A particle in a convex pentagon

The vertices are A(0, 0), B(4, 1), C(3, 3), D(2, 3) and E(0, 2). Bound the lowest eigenvalue λ of the continuum −∇² with hard walls.

Bounds are rounded outwards (lower ones down, upper ones up), and mean energies are rounded up. Gaps and errors come from the printed bounds.

Each side has a linear function d that vanishes on it, and a point's distance from it is d/|∇d|.

side | function | length | value at (2, 2) | length/distance
AB | d₁ = 4y − x | √17 | 6 | 17/6
BC | d₂ = 9 − 2x − y | √5 | 3 | 5/3
CD | d₃ = 3 − y | 1 | 1 | 1
DE | d₄ = x + 4 − 2y | √5 | 2 | 5/2
EA | d₅ = x | 2 | 2 | 1

The area is S = 8, the perimeter P = 11.595, and the last column adds up to Q = 9.0000. As 5d₁ + 2d₂ + 9d₄ = 54, the inradius is R ≤ 54/(5√17 + 2√5 + 9√5) ≤ 1.195. With j = 2.4048255… the first zero of J₀, the classical inequalities for convex regions give:

name | inequality | bound
Hersch | λ ≥ (π/2R)² | 1.727
Makai | λ ≥ (πP/4S)² | 1.295
Faber–Krahn | λ ≥ πj²/S | 2.271
Pólya–Szegő | λ ≤ j²Q/2S | 3.254
Pólya | λ ≤ (πP/2S)² | 5.184

Next, |∇ψ|² = (1/10)(∂xψ − 3∂yψ)² + (1/10)(3∂xψ + ∂yψ)². The longest chords in these directions are (10/13)×(1, −3) (between D and (36/13, 9/13)) and (9/7)×(3, 1) (between A and (27/7, 9/7)). On a chord t×v, the squared derivative along v costs at least π²/t², so λ ≥ π²(169/1000 + 49/810) ≥ 2.265.

Barta's bound is the infimum of −∇²φ/φ for a positive φ. With φ = d₁^0.85 d₂^0.85 d₃^0.15 d₄^0.65 d₅^0.65 that ratio is

2.1675/d₁² + 0.6375/d₂² + 0.1275/d₃² + 1.1375/d₄² + 0.2275/d₅² + 2.89/(d₁d₂) + 1.02/(d₁d₃) + 9.945/(d₁d₄) + 1.105/(d₁d₅) − 0.255/(d₂d₃) + 2.21/(d₂d₅) − 0.39/(d₃d₄) − 0.845/(d₄d₅).

Exact Bernstein coefficients on 11 triangles show it to be at least 1.68. At (1.9, 1.8), where d = (5.3, 3.4, 1.2, 2.3, 1.9), it is 1.690. This bound is below Faber–Krahn's.

Crouzeix–Raviart elements prove λ₂ ≥ 5.08, so Temple's bound is mean − variance/(5.08 − mean). The trial states are d₁d₂d₃d₄d₅ times a polynomial. The mean energy and variance below belong to the polynomial that is best for Temple, and Rayleigh's upper bound has its own.

degree | terms | mean | variance | Temple | Rayleigh | gap/Rayleigh | time
0 | 1 | 3.737 | 13.4 | no bound | 3.737 | – | 7 ms
1 | 3 | 2.9513 | 2.123 | 1.953 | 2.891 | 32% | 7 ms
2 | 6 | 2.860 | 1.67 | 2.107 | 2.780 | 24% | 9 ms
4 | 15 | 3.1788 | 1.5225 | 2.377 | 2.740 | 13% | 20 ms
6 | 28 | 3.371 | 1.452 | 2.521 | 2.730 | 7.7% | 30 ms
8 | 45 | 3.433 | 1.409 | 2.577 | 2.7268 | 5.5% | 40 ms

Lehmann–Goerisch with 606 quintic finite-element functions gives 2.724690 ≤ λ ≤ 2.724692. Measured from the latter, Temple's error at degree 8 is about 70 times Rayleigh's. At D, with 153.4°, ψ grows as r^1.17, but these polynomials as r².